Ground-space overlaps and the gap of a qutrit chain with a matrix-product ground state

On an infinite chain with the states |0⟩, |1⟩, |2⟩, Ω has amplitudes ⋯A(s₁)A(s₂)⋯, where
A(0) = [[0,0], [2,0]]
A(1) = [[0,3], [1,0]]
A(2) = [[2,0], [0,0]]
In H = Σhᵢ, each h projects 2 adjacent sites on the kernel of their density matrix in Ω. Bound the bulk gap Δ.

All bounds are rounded outwards (lower ones down, upper ones up). Percentages come from the printed bounds.

The entries of A(s₁)A(s₂) give the 2-site states that occur in Ω:
(1,1): 6|10⟩ + 3|11⟩ + 4|22⟩
(1,2): 6|21⟩
(2,1): 4|02⟩ + 2|12⟩
(2,2): 6|01⟩ + 3|11⟩
They span 4 of 9 dimensions. Products of length 2 span all 2×2 matrices and 3 sites have exactly 4 zero-energy states. So on any longer stretch those differ only by their end indices, and Ω is the infinite chain's only one.

Lower bounds. Let εₘ be the least nonzero level of m consecutive terms with open ends. Terms more than 1 apart commute, so their products are ≥ 0, and ‖h‖ ≤ 1. Squaring the block and adding its translates, as Knabe did, then gives Δ ≥ (mεₘ − 1)/(m − 1), which no length below makes positive. Gosset and Mozgunov's weights j(m + 1 − j) on the terms give (28/27)(ε₆ − 3/28) at m = 6. A semidefinite program also finds a γ for which H² − γH splits into positive m-term pieces and positive distant products, so Δ ≥ γ.
m | largest matrix | εₘ ≥ | Gosset–Mozgunov | unknowns in the program | γ | seconds
2 | 11 | 0.2530 | none | 6 | fails (≈ −0.47) | 0.02
3 | 32 | 0.1938 | none | 82 | 0.0143 | 0.06
4 | 85 | 0.1646 | none | 810 | 0.09427 | 0.4
5 | 244 | 0.1460 | 0.00343 | 7292 | 0.094492 | 54
6 | 663 | 0.1342 | 0.0280 | – | not run | 0.6

The transfer map E(X) = ΣA(s)XA(s)ᵀ is [[4,9], [5,0]] on X₁₁,X₂₂ and [[0,3], [3,0]] on X₁₂,X₂₁. From (x + 5)(x + 3)(x − 3)(x − 9) = 0 its top eigenvalue is λ = 9, with left eigenvector L = diag(1, 1) and right R = diag(9, 5). The next in modulus is −5, so the correlation length is 1.70.

Inner products of n-site ground states are entries of Eⁿ, here block by block:
E²: [[61,36], [20,45]]; [[9,0], [0,9]]
E³: [[424,549], [305,180]]; [[0,27], [27,0]]
E⁴: [[4441,3816], [2120,2745]]; [[81,0], [0,81]]
E⁵: [[36844,39969], [22205,19080]]; [[0,243], [243,0]]
They fix δ = ‖G_XY G_YZ − G_XYZ‖, where G projects on the zero-energy states of adjacent stretches X, Y, Z. Following Fannes, Nachtergaele and Werner, cover the chain by blocks XY of m terms, s = |X| = |Z| sites apart. Each is at least εₘ(1 − G), and those projectors add up to an operator with gap at least 1 − 2δ. Averaging over the s placements gives Δ ≥ (s/m)εₘ(1 − 2δ):
2+1+2 sites: δ ≤ 0.74, no bound
2+2+2 sites: δ ≤ 0.314, Δ ≥ (2/3)·0.1938·0.372 ≥ 0.0480
3+2+3 sites: δ ≤ 0.321, Δ ≥ (3/4)·0.1646·0.358 ≥ 0.0441
3+3+3 sites: δ ≤ 0.185, Δ ≥ (3/5)·0.1460·0.63 ≥ 0.0551
4+3+4 sites: δ ≤ 0.185, Δ ≥ (4/6)·0.1342·0.63 ≥ 0.0563
Nachtergaele's martingale method instead sorts an excitation by the leftmost site Z at which it leaves the ground space. If YZ has n sites and m terms, X is infinite and δ√n < 1, then Δ ≥ εₘ(1 − δ√n)²/m:
∞+2+1 sites: δ ≤ 0.312, δ√3 ≤ 0.541, Δ ≥ 0.2530·0.459²/2 ≥ 0.0266
∞+3+1 sites: δ ≤ 0.183, δ√4 ≤ 0.366, Δ ≥ 0.1938·0.634²/3 ≥ 0.0259
∞+4+1 sites: δ ≤ 0.0978, δ√5 ≤ 0.219, Δ ≥ 0.1646·0.781²/4 ≥ 0.0250
∞+5+1 sites: δ ≤ 0.0553, δ√6 ≤ 0.136, Δ ≥ 0.1460·0.864²/5 ≥ 0.0217
∞+6+1 sites: δ ≤ 0.0304, δ√7 ≤ 0.081, Δ ≥ 0.1342·0.919²/6 ≥ 0.0188

One site has density matrix [[2,1,0], [1,3,0], [0,0,2]]/7. A single mode Σₓe^(ikx)(Oₓ − ⟨O⟩)Ω is orthogonal to Ω, so Δ is at most its energy f/S, where f and S are the Fourier sums over all x of ⟨O₀†HOₓ⟩ and of the connected Cₓ = ⟨O₀†Oₓ⟩. Leaving out each O that repeats a bound:
O | ⟨O⟩ | C₀, C₁, C₂ | f | k | S | Δ ≤
|0⟩⟨0| | 2/7 | 10/49, −4/49, 20/441 | 214/1295 | π | 4/7 | 107/370
|0⟩⟨1| | 1/7 | 20/49, −1/49, 5/441 | 871/1295 + (1/37) cos k | π | 1/2 | 1.30
|0⟩⟨2| | 0 | 2/7, 0, 0 | 414/1295 | 0 | 2/7 | 207/185
|1⟩⟨0| | 1/7 | 13/49, −1/49, 5/441 | 536/1295 | π | 5/14 | 1.16
|1⟩⟨2| | 0 | 2/7, 0, 2/63 | 276/1295 | 0 | 5/14 | 552/925
|2⟩⟨0| | 0 | 2/7, 0, 0 | 416/1295 | 0 | 2/7 | 208/185
|2⟩⟨1| | 0 | 3/7, 0, 2/63 | 624/1295 | 0 | 1/2 | 0.964
|2⟩⟨2| | 2/7 | 10/49, 20/441, −100/3969 | 48/259 + (48/259) cos k | 2π/3 | 90/427 | 244/555
Optimizing a plane wave of one tensor that replaces the A's on 1, 2, 3, 4, 5 sites (8, 24, 72, 216, 648 parameters, 1 s) gives Δ ≤ 0.116, 0.09466, 0.094573, 0.094567, 0.094567 at k = π.

So 0.094492 ≤ Δ ≤ 0.094567, a width of 0.079% of the upper bound. Overlapping blocks reach 60% of the upper bound, and the martingale method 28%.